Temple and Schur bounds for Ni₃ as a triangle

All 3 sites are Ni²⁺ (s = 1). H = Σ J Sᵢ·Sⱼ over 3 bonds (model values, cm⁻¹):
J = 14 on 1–2
J = 12 on 2–3
J = 8 on 1–3
Bound E(S), the lowest energy of total spin S, and find the ground state's spin.

Bounds are rounded outwards (lower ones down, upper ones up), and the squared elements w and the terms of Schur's sum are rounded up. Errors and differences come from the printed numbers.

With S(…) summing spins, H is H₀ = 8 S₁·S₃ + 12 S(1,3)·S₂ plus V = 2 S₁·S₂. If S(1,3) has spin a, H₀ has Kambe's levels ε = −2 a(a+1) + 6 S(S+1) − 28. Also 2 S₁·S₂ ≥ −2×1×(1 + 1) = −4.

By Weyl, a sector's nth level is at least its nth ε − 4; ρ is this bound for n = 2. Its first Kambe state has ⟨H⟩ = η ≥ E, where each bond of V adds J × projection factors × the dot product of the groups it joins. V's squared elements w to other states follow from 6j symbols, and only nonzero ones are listed. Temple gives E ≥ η − Σw/(ρ − η) if η < ρ. The Schur complement gives E ≥ L if L < ρ and Σ w/(ε − 4 − L) ≤ η − L.

S = 1, 3 multiplets: a = 2 at ε = −28, 1 at −20, 0 at −16.
  η = −28 + 2×(1/2)×(−3) = −31, and ρ = −24.
  To a = 1 at −20: w = 2²×5/12 < 1.667
  Temple: E ≥ −31 − 1.667/7 ≥ −31.239.
  Schur: L = −31.231 works, as 1.667/7.231 ≤ 0.2306 ≤ 0.231.

S = 0, 1 multiplet: a = 1 at ε = −32.
  η = −32 + 2×(1/2)×(−2) = −34, which is E.

Diagonalization certifies −31.1698 ≤ E(1) ≤ −31.1697. Errors from that upper end, relative to η − E ≈ −31 + 31.1697 = 0.1697, with Schur and Ritz keeping the lowest Kambe states exactly:
  Weyl: ≥ −32 (489%)
  Temple: ≥ −31.239 (41%)
  1 state: ≥ −31.231 (36%), ≤ −31 (100%)
  2 states: ≥ −31.1720 (1.4%), ≤ −31.1639 (3.4%)
Second-order perturbation theory, −31 − 1.667/8 ≈ −31.208, is too low by 23% of η − E.

For other spins Weyl gives E(2) ≥ −8 from a = 2, E(3) ≥ 28 from a = 2. So S = 0 is lowest, by between −31.1698 + 34 = 2.8302 and −31.1697 + 34 = 2.8303 cm⁻¹.